Squares of differential operators for a quartic dispersion

(a) On the line, with p = −i d/dx, let H = p⁴ + 6px²p + 3p² + 2x⁴ − 6x². Enclose E₀, the infimum of ⟨H⟩.
(b) As in (a), with H = p⁴ + 6px²p + 3p² + 3x⁴ − 6x².
(c) As in (a), with H = p⁴ + 6px²p + 3p² + 6x⁴ − 6x².

Bounds are rounded outwards (lower ones down, upper ones up). Gaps and percentages come from the rounded numbers as printed.

(a) H is real, so take ψ real. Products are reduced by parts: ∫fψψ′ = −½∫f′ψ², ∫fψ′ψ″ = −½∫f′ψ′² and ∫fψψ″ = ∫(½f″ψ² − fψ′²).

The squares
  ‖ψ″ − (7/5)x²ψ + (12/5)ψ‖² = ⟨p⁴ + (14/5)px²p − (24/5)p² + (49/25)x⁴ − (168/25)x² + 74/25⟩
  (1/25)‖x²ψ − ψ‖² = ⟨(1/25)x⁴ − (2/25)x² + 1/25⟩
  (16/5)‖xψ′‖² = ⟨(16/5)px²p⟩
  (39/5)‖ψ′ + (4/13)xψ‖² = ⟨(39/5)p² + (48/65)x² − 12/5⟩
  (4/65)‖xψ‖² = ⟨(4/65)x²⟩
add up to ⟨H + 3/5⟩, so E₀ ≥ −3/5 = −0.6.

Mixing xψ′ into the squares does better:
  ‖ψ″ + (5/4)x²ψ + (11/4)xψ′ + ψ‖² = ⟨p⁴ + (81/16)px²p − (19/4)p² + (25/16)x⁴ − (125/16)x² + 3/4⟩
  (7/16)‖x²ψ + (9/7)xψ′ − (4/7)ψ‖² = ⟨(81/112)px²p + (7/16)x⁴ − (35/16)x² + 13/28⟩
  (3/14)‖xψ′ + (1/3)ψ‖² = ⟨(3/14)px²p − 1/21⟩
  (31/4)‖ψ′ + (22/31)xψ‖² = ⟨(31/4)p² + (121/31)x² − 11/2⟩
  (3/31)‖xψ‖² = ⟨(3/31)x²⟩
These add up to ⟨H − 13/3⟩, so E₀ ≥ 13/3 > 4.33.

The state e^(−x²/3) has ⟨p⁴⟩ = 1/3, ⟨px²p⟩ = 3/4, ⟨p²⟩ = 1/3, ⟨x⁴⟩ = 27/16 and ⟨x²⟩ = 3/4, so E₀ ≤ 1/3 + 9/2 + 1 + 27/8 − 9/2 = 113/24 < 4.71.

So 4.33 ≤ E₀ ≤ 4.71, a gap of 6.2% of the height above the least value of H's Weyl symbol (6.17). Numerically (uncertified) E₀ ≈ 4.669. On the same scale the lower bounds −0.60 and 4.33 miss it by 85% and 5.5%, and the upper by 0.66%.

(b) The squares
  ‖ψ″ − (27/16)x²ψ + (17/8)ψ‖² = ⟨p⁴ + (27/8)px²p − (17/4)p² + (729/256)x⁴ − (459/64)x² + 73/64⟩
  (39/256)‖x²ψ − (14/13)ψ‖² = ⟨(39/256)x⁴ − (21/64)x² + 147/832⟩
  (21/8)‖xψ′‖² = ⟨(21/8)px²p⟩
  (29/4)‖ψ′ + (13/29)xψ‖² = ⟨(29/4)p² + (169/116)x² − 13/4⟩
  (5/116)‖xψ‖² = ⟨(5/116)x²⟩
add up to ⟨H − 201/104⟩, so E₀ ≥ 201/104 > 1.93.

Mixing xψ′ into the squares does better:
  ‖ψ″ + (17/10)x²ψ + 3xψ′ + ψ‖² = ⟨p⁴ + (28/5)px²p − 5p² + (289/100)x⁴ − (119/10)x² + 7/5⟩
  (11/100)‖x²ψ + (20/11)xψ′‖² = ⟨(4/11)px²p + (11/100)x⁴ − (3/5)x²⟩
  (2/55)‖xψ′ + (11/4)ψ‖² = ⟨(2/55)px²p + 7/40⟩
  8‖ψ′ + (9/10)xψ‖² = ⟨8p² + (162/25)x² − 36/5⟩
  (1/50)‖xψ‖² = ⟨(1/50)x²⟩
These add up to ⟨H − 45/8⟩, so E₀ ≥ 45/8 > 5.62.

The state e^(−2x²/5) has ⟨p⁴⟩ = 12/25, ⟨px²p⟩ = 3/4, ⟨p²⟩ = 2/5, ⟨x⁴⟩ = 75/64 and ⟨x²⟩ = 5/8, so E₀ ≤ 12/25 + 9/2 + 6/5 + 225/64 − 15/4 = 9513/1600 < 5.95.

So 5.62 ≤ E₀ ≤ 5.95, a gap of 5.6% of the height above the least value of H's Weyl symbol (5.88). Numerically (uncertified) E₀ ≈ 5.881. On the same scale the lower bounds 1.93 and 5.62 miss it by 67% and 4.4%, and the upper by 1.2%.

(c) The squares
  ‖ψ″ − (29/12)x²ψ + 2ψ‖² = ⟨p⁴ + (29/6)px²p − 4p² + (841/144)x⁴ − (29/3)x² − 5/6⟩
  (23/144)‖x²ψ − (12/23)ψ‖² = ⟨(23/144)x⁴ − (1/6)x² + 1/23⟩
  (7/6)‖xψ′‖² = ⟨(7/6)px²p⟩
  7‖ψ′ + (31/42)xψ‖² = ⟨7p² + (961/252)x² − 31/6⟩
  (5/252)‖xψ‖² = ⟨(5/252)x²⟩
add up to ⟨H − 137/23⟩, so E₀ ≥ 137/23 > 5.956.

The state e^(−5x²/8) has ⟨p⁴⟩ = 75/64, ⟨px²p⟩ = 3/4, ⟨p²⟩ = 5/8, ⟨x⁴⟩ = 12/25 and ⟨x²⟩ = 2/5, so E₀ ≤ 75/64 + 9/2 + 15/8 + 72/25 − 12/5 = 12843/1600 < 8.027.

So 5.956 ≤ E₀ ≤ 8.027, a gap of 32% of the height above the least value of H's Weyl symbol (6.50). Numerically (uncertified) E₀ ≈ 8.0029. On the same scale the lower bound misses it by 31%, and the upper by 0.37%.